Temple and Schur bounds for Fe₂Cr₂ as a butterfly

Sites 1, 2 are Fe³⁺ (s = 5/2); sites 3, 4 are Cr³⁺ (s = 3/2). H = Σ J Sᵢ·Sⱼ over 5 bonds (model values, cm⁻¹):
J = 34 on 2–4
J = 30 on 1–3, 1–4, 2–3
J = 20 on 1–2
Bound E(S), the lowest energy of total spin S, and find the ground state's spin.

Bounds are rounded outwards (lower ones down, upper ones up), and the squared elements w and the terms of Schur's sum are rounded up. Errors and differences come from the printed numbers.

With S(…) summing spins, H is H₀ = 20 S₁·S₂ + 30 S(1,2)·S(3,4) plus V = 4 S₂·S₄. If S(1,2) and S(3,4) have spins a and b, H₀ has Kambe's levels ε = −5 a(a+1) − 15 b(b+1) + 15 S(S+1) − 175. Also 4 S₂·S₄ ≥ −4×(3/2)×(5/2 + 1) = −21.

By Weyl, a sector's nth level is at least its nth ε − 21; ρ is this bound for n = 2. Its first Kambe state has ⟨H⟩ = η ≥ E, where each bond of V adds J × projection factors × the dot product of the groups it joins. V's squared elements w to other states follow from 6j symbols, and only nonzero ones are listed. Temple gives E ≥ η − Σw/(ρ − η) if η < ρ. The Schur complement gives E ≥ L if L < ρ and Σ w/(ε − 21 − L) ≤ η − L.

S = 1, 10 multiplets: (a, b) = (4, 3) at ε = −425, (3, 3) at −385, (2, 3) at −355, (3, 2) at −295, …
  η = −425 + 4×(1/2)×(1/2)×(−15) = −440, and ρ = −406.
  To (3, 3) at −385: w = 4²×15/28 < 8.572
  To (3, 2) at −295: w = 4²×15/7 < 34.29
  Temple: E ≥ −440 − 42.862/34 ≥ −441.261.
  Schur: L = −440.524 works, as 8.572/34.524 + 34.29/124.524 ≤ 0.2483 + 0.2754 = 0.5237 ≤ 0.524.

S = 2, 14 multiplets: (a, b) = (5, 3) at ε = −415, (4, 3) at −365, (3, 3) at −325, (2, 3) at −295, …
  η = −415 + 4×(1/2)×(1/2)×(−18) = −433, and ρ = −386.
  To (4, 3) at −365: w = 4²×11/24 < 7.334
  To (4, 2) at −275: w = 4²×55/48 < 18.34
  Temple: E ≥ −433 − 25.674/47 ≥ −433.547.
  Schur: L = −433.289 works, as 7.334/47.289 + 18.34/137.289 ≤ 0.1551 + 0.1336 = 0.2887 ≤ 0.289.

S = 0, 4 multiplets: (a, b) = (3, 3) at ε = −415, (2, 2) at −295, (1, 1) at −215, (0, 0) at −175.
  η = −415 + 4×(1/2)×(1/2)×(−12) = −427, and ρ = −316.
  To (2, 2) at −295: w = 4²×243/80 = 48.6
  Temple: E ≥ −427 − 48.6/111 ≥ −427.438.
  Schur: L = −427.437 works, as 48.6/111.437 ≤ 0.4362 ≤ 0.437.

Diagonalization certifies −440.43453 ≤ E(1) ≤ −440.43452. Errors from that upper end, relative to η − E ≈ −440 + 440.43452 = 0.43452, with Schur and Ritz keeping the lowest Kambe states exactly:
  Weyl: ≥ −446 (1281%)
  Temple: ≥ −441.261 (190%)
  1 state: ≥ −440.524 (21%), ≤ −440 (100%)
  2 states: ≥ −440.459 (5.6%), ≤ −440.193 (56%)
  3 states: ≥ −440.459 (5.6%), ≤ −440.194 (55%)
  5 states: ≥ −440.43457 (0.012%), ≤ −440.43395 (0.13%)
Second-order perturbation theory, −440 − 8.572/40 − 34.29/130 ≈ −440.478, is too low by 10% of η − E.

For other spins Weyl gives E(3) ≥ −346 from (5, 3), E(4) ≥ −226 from (5, 3), E(5) ≥ −76 from (5, 3), and no less for the rest. So S = 1 is lowest, by between −433.289 + 440.43452 = 7.14552 and −433 + 440.43453 = 7.43453 cm⁻¹.